Weighted cluster bounds for the t–J model on a chain with four-rings, hexagons and five sites per cell at n = 1/2

Spin-½ electrons move on an infinite one-dimensional lattice with sites A, B, C, D and E in each cell, and the operators c are projected so that no site is doubly occupied. Each cell's bonds, with the far end's cell offset in brackets, are of four types:
  α: A–E
  β: B–D, C–D
  γ: B–E, E–C(1)
  δ: A–E(1), E–A(1)
Coordination numbers are 3 for A, 2 for B, C and D, and 5 for E.

  H = Σ_bonds [−t T_ij + J(S_i·S_j − (1/4) n_i n_j)],

with T_ij = Σ_σ (c†_iσ c_jσ + h.c.), n_i = n_i↑ + n_i↓ and S_i the spin at i. Here t = 1 and J = 2. There are n = 1/2 electrons per site, or 5/2 per cell, and e is the ground-state energy per site. How well do clusters of 2 to 10 sites bound e from below?

Bounds are rounded outwards (lower ones down, upper ones up), and levels are rounded down unless marked “about”; a tiny safety margin can shift even round values. Unless stated otherwise, gaps and percentages come from the printed numbers.

Single bonds. Sharing each site's terms equally among its bonds writes H − μ Σ n_i, with μ = −2.6, as a sum of two-site operators h.
  α, 1 per cell (1 = A, 2 = E): h = −T_12 + 2 S_1·S_2 − 0.5 n_1 n_2 + (13/15) n_1 + 0.52 n_2. With N = 0 to 2 electrons the lowest levels are 0, −0.3216 and −46/75.
  β, 2 per cell (1 = B, 2 = D): h = −T_12 + 2 S_1·S_2 − 0.5 n_1 n_2 + 1.3(n_1 + n_2). The levels are 0, 0.3 and 0.6.
  γ, 2 per cell (1 = B, 2 = E): h = −T_12 + 2 S_1·S_2 − 0.5 n_1 n_2 + 1.3 n_1 + 0.52 n_2. The levels are 0, −0.1634 and −0.18.
  δ, 2 per cell (1 = A, 2 = E): the same h as α.
A cell has ⟨Σ n_i⟩ = 2.5, so e ≥ [−0.6134 + 2 × (0) + 2 × (−0.18) + 2 × (−0.6134) − 2.6 × 2.5]/5 ≥ −1.7401.

Upper bounds come from trial states. Uncorrelated sites, filled at random, have energy −0.175. A Fermi sea with one fixed spin direction on each site in a doubled cell (a net spin of 0.05 per site, densities that differ by up to 0.33 on equivalent sites) gives e ≤ −0.8599. Matrix-product states of bond dimension 16, 40 and 100 give e ≤ −1.0401, −1.0536 and −1.0622. Large domains of trial states with densities 1/5 and 3/5 give e ≤ −1.0654. A gap is the distance from a lower bound to −1.0654, relative to the energy −0.175 + 1.0654 = 0.8904 gained over the uncorrelated sites.

Anderson's clusters. Averaging a ground state over the lattice's symmetries keeps its energy and gives equivalent terms equal means. The equivalent sites are B ~ C. So if a cluster operator h has the same total coefficient, for each type of term, as one cell of H − μ Σ n_i, then 5e − 2.5μ = ⟨h⟩, which is at least the lowest level λ of h over all sectors of particle number and Sᶻ. Each bound has its own best μ, and a cluster's means refer to a mixture of the lowest states of h with the right density. Several clusters (I, II, …) may share h, and then their λ add. In equal sharing, each of them counts once for every symmetric copy that it has per cell. The table gives the lower bound on e when each total is shared equally, and when the shares are optimized. Sites are named by position, so B1 is site B of cell 1.
row | sites | shape | bonds | largest sector | equal weights | optimized | gap | seconds
(a) | A0 B0 E0; B0 C0 D0; A0 B1 E1 | path; path; path | 1α 1γ; 2β; 1γ 1δ | 6 | −1.6138 | −1.5972 | 60% | <0.1
(b) | B0 D0 E0; A0 E0 E1 | path; path | 1β 1γ; 1α 1δ | 6 | −1.5414 | −1.5130 | 50% | <0.1
(c) | A0 B0 D0 E0; A0 E0 A1 E1 | path; 4-ring | 1α 1β 1γ; 2α 2δ | 12 | −1.5974 | −1.4263 | 41% | 0.1
(d) | A0 B0 D0 E0; E0 A1 E1 E2 | path; star | 1α 1β 1γ; 1α 2δ | 12 | −1.5651 | −1.4001 | 38% | 0.2
(e) | A0 E0 A1 C1 D1 | tree | 1α 1β 1γ 1δ | 30 | −1.3862 | −1.3542 | 32% | <0.1
(f) | A0 E0 C1 D1 E1 | path | 1α 1β 1γ 1δ | 30 | −1.4296 | −1.4274 | 41% | <0.1
(g) | A0 E0 B1 C1 D1 E1 | 6-ring | 1α 2β 2γ 1δ | 90 | −1.3567 | −1.3253 | 29% | 0.2
(h) | A0 E0 A1 B1 C1 D1 E1 | 4-ring, two 6-rings | 2α 2β 2γ 2δ | 210 | −1.2808 | −1.2808 | 24% | 0.1
(i) | E0 A1 B1 C1 D1 E1 E2 | 6-ring, one dangling site | 1α 2β 2γ 2δ | 210 | −1.2814 | −1.2434 | 20% | 0.4
(j) | A0 B0 E0 A1 B1 C1 D1 E1 | 4-ring, two 6-rings, one dangling site | 2α 2β 3γ 2δ | 560 | −1.2741 | −1.2394 | 20% | 0.9
(k) | A0 E0 A1 B1 C1 D1 E1 E2 | 4-ring, two 6-rings, one dangling site | 2α 2β 2γ 3δ | 560 | −1.2484 | −1.2111 | 16% | 0.8
(l) | A0 E0 A1 B1 C1 D1 E1 A2 E2 | two 4-rings, two 6-rings | 3α 2β 2γ 4δ | 1680 | −1.2216 | −1.1751 | 12% | 3
(m) | E0 A1 E1 A2 B2 C2 D2 E2 E3 | 4-ring, two 6-rings, two dangling sites | 2α 2β 2γ 4δ | 1680 | −1.2474 | −1.1958 | 15% | 0.8
(n) | A0 E0 A1 B1 C1 D1 E1 A2 C2 E2 | two 4-rings, two 6-rings, one dangling site | 3α 2β 3γ 4δ | 4200 | −1.2293 | −1.1381 | 8.2% | 23
(o) | E0 A1 B1 C1 D1 E1 B2 C2 D2 E2 | two 6-rings | 1α 4β 4γ 2δ | 4200 | −1.2193 | −1.2174 | 17% | 7
With equal weights (c), (d) and (n) each lose to some smaller cluster. Optimized, (k) with 8 sites beats every equal-weight row. At equal size, optimized (i) beats (h) despite having fewer bonds.

Number the sites as listed, from 1. Row (a) has bonds α 13, γ 23 in I, β 13 23 in II and γ 23, δ 13 in III. Its optimized weights, at μ = −2.18, round to
  h on I = −T_13 − 0.83 T_23 + 2 S_1·S_3 + 1.87 S_2·S_3 − 0.5 n_1 n_3 − 0.33 n_2 n_3 + 0.92 n_1 + 1.37 n_2 + 0.96 n_3.
  h on II = −2(T_13 + T_23)/2 + 4(S_1·S_3 + S_2·S_3)/2 − (n_1 n_3 + n_2 n_3)/2 + 1.83(n_1 + n_2)/2 + 2.18 n_3.
  h on III = −1.17 T_23 − 2 T_13 + 2.13 S_2·S_3 + 4 S_1·S_3 − 0.67 n_2 n_3 − n_1 n_3 + 1.26 n_1 + 1.16 n_2 + 1.22 n_3.
With 0, 1, 2, … electrons the lowest levels are about 0.00, −0.29, −0.490, 0.48 on I; 0.000, −0.002, 0.001, 1.01 on II; 0.00, −1.09, −2.044, −1.30 on III. The proved minima give e ≥ [−0.4903 − 0.0018 − 2.0445 − 2.18 × 2.5]/5 ≥ −1.5974. A separate certificate, not shown, has less rounded coefficients, and its own minima over all particle numbers give −1.5972.

Row (e) has bonds α 12, β 45, γ 24, δ 23. Its optimized weights, at μ = −1.5, round to
  h = −T_12 − 2 T_45 − 2 T_24 − 2 T_23 + 2 S_1·S_2 + 4 S_4·S_5 + 4 S_2·S_4 + 4 S_2·S_3 − 0.5 n_1 n_2 − n_4 n_5 − n_2 n_4 − n_2 n_3 + 0.31 n_1 + 1.19 n_3 + 3 n_4 + 1.5 n_5 + 1.5 n_2.
The levels are about 0.00, −1.63, −3.019, −3.022, −2.91, −2.69. The proved minimum gives e ≥ [−3.0217 − 1.5 × 2.5]/5 ≥ −1.3544. A separate certificate with less rounded coefficients gives −1.3542.

Row (g) has bonds α 12, β 35 45, γ 24 36, δ 16. Its optimized weights, at μ = −1.76, round to
  h = −T_12 − 1.37 T_35 − 0.63 T_45 − 0.63 T_24 − 1.37 T_36 − 2 T_16 + 2 S_1·S_2 + 3.32 S_3·S_5 + 0.68 S_4·S_5 − 0.01 S_2·S_4 + 4.01 S_3·S_6 + 4 S_1·S_6 − 0.5 n_1 n_2 − 0.19 n_3 n_5 − 0.81 n_4 n_5 − 0.45 n_2 n_4 − 0.55 n_3 n_6 − n_1 n_6 + 1.76 n_1 + 2.96 n_3 + 0.56 n_4 + 1.76 n_5 + 0.19 n_2 + 1.57 n_6.
The levels are about 0.00, −1.13, −2.226, −2.228, −2.228, −2.187, −1.27. The proved minimum gives e ≥ [−2.2279 − 1.76 × 2.5]/5 ≥ −1.3256. A separate certificate with less rounded coefficients gives −1.3253.

Row (m) has bonds α 23 48, β 57 67, γ 36 58, δ 12 28 34 49. In its certificate, at μ = −1.79, h is the sum over rows of the coefficient times the average of the operators.
operators | equal share | mean at equal shares (uncertified) | optimized coefficient, rounded
T_ij on δ bonds, total −2:
  T_12, T_49 | 1/2 | 0.84 | −0.54
  T_28, T_34 | 1/2 | 0.16 | −1.46
S_i·S_j on δ bonds, total 4:
  S_1·S_2, S_4·S_9 | 1/2 | −0.03 | 1.38
  S_2·S_8, S_3·S_4 | 1/2 | −0.24 | 2.62
n_i n_j on δ bonds, total −1:
  n_1 n_2, n_4 n_9 | 1/2 | 0.06 | −0.43
  n_2 n_8, n_3 n_4 | 1/2 | 0.59 | −0.57
n_i on E, total 1.79:
  n_1, n_9 | 1/2 | 0.35 | 0.33
  n_3, n_8 | 1/2 | 0.85 | 1.46
The terms that leave no choice add −(T_23 + T_48)/2 − 2(T_57 + T_67)/2 − 2(T_36 + T_58)/2 + 2(S_2·S_3 + S_4·S_8)/2 − 0.5(n_2 n_3 + n_4 n_8)/2 + 4(S_5·S_7 + S_6·S_7)/2 − (n_5 n_7 + n_6 n_7)/2 + 4(S_3·S_6 + S_5·S_8)/2 − (n_3 n_6 + n_5 n_8)/2 + 1.79(n_2 + n_4)/2 + 3.58(n_5 + n_6)/2 + 1.79 n_7.
The levels are about 0.00, −0.78, −1.481, −1.471, −1.502, −1.488, −1.505, −1.504, −0.95, −0.41. The proved minimum gives e ≥ [−1.5055 − 1.79 × 2.5]/5 = −1.1961. A separate certificate with less rounded coefficients gives −1.1958. Equal weights let ⟨T_12⟩ exceed ⟨T_28⟩ by 0.68, and the optimum brings both to about 0.33.

Reweighting (m) gains 0.0516, or 28% of its gap at equal weights. By the unrounded bounds of separate runs, reweighting only n_i n_j gives 59% of that gain, only n_i gives 58%, only T_ij gives 51% and only S_i·S_j gives 11%. Reweighting all but n_i n_j gives over 99%, all but n_i gives 91%, all but T_ij gives 92% and all but S_i·S_j gives 79%.

The gap 0.1304 of (m) splits among the terms of H by the difference of their uncertified means:
term | coefficient per site | mean in the bound | in the best trial state | part of the gap
T_ij on α bonds | −0.2 | 0.1353 | 0.1659 | −0.0061
T_ij on β bonds | −0.4 | 0.4662 | 0.5274 | −0.0245
T_ij on γ bonds | −0.4 | 0.5127 | 0.3488 | 0.0656
T_ij on δ bonds | −0.4 | 0.3308 | 0.1370 | 0.0775
S_i·S_j on α bonds | 0.4 | −0.1687 | −0.2629 | −0.0377
n_i n_j on α bonds | −0.1 | 0.5852 | 0.6796 | −0.0094
S_i·S_j on β bonds | 0.8 | −0.0366 | −0.0141 | 0.0180
n_i n_j on β bonds | −0.2 | 0.0649 | 0.0307 | 0.0068
S_i·S_j on γ bonds | 0.8 | −0.1344 | −0.0864 | 0.0384
n_i n_j on γ bonds | −0.2 | 0.2230 | 0.2293 | −0.0013
S_i·S_j on δ bonds | 0.8 | −0.2659 | −0.2312 | 0.0278
n_i n_j on δ bonds | −0.2 | 0.5586 | 0.6828 | −0.0248
These approximate parts add up to 0.1303.

Result: −1.1381 ≤ e ≤ −1.0654, a gap of 8.2%. The lower bound comes from row (n), by a separate certificate that is not shown. The best single-domain mean-field energy found, −0.8599, is too high by 0.2055 to 0.2782.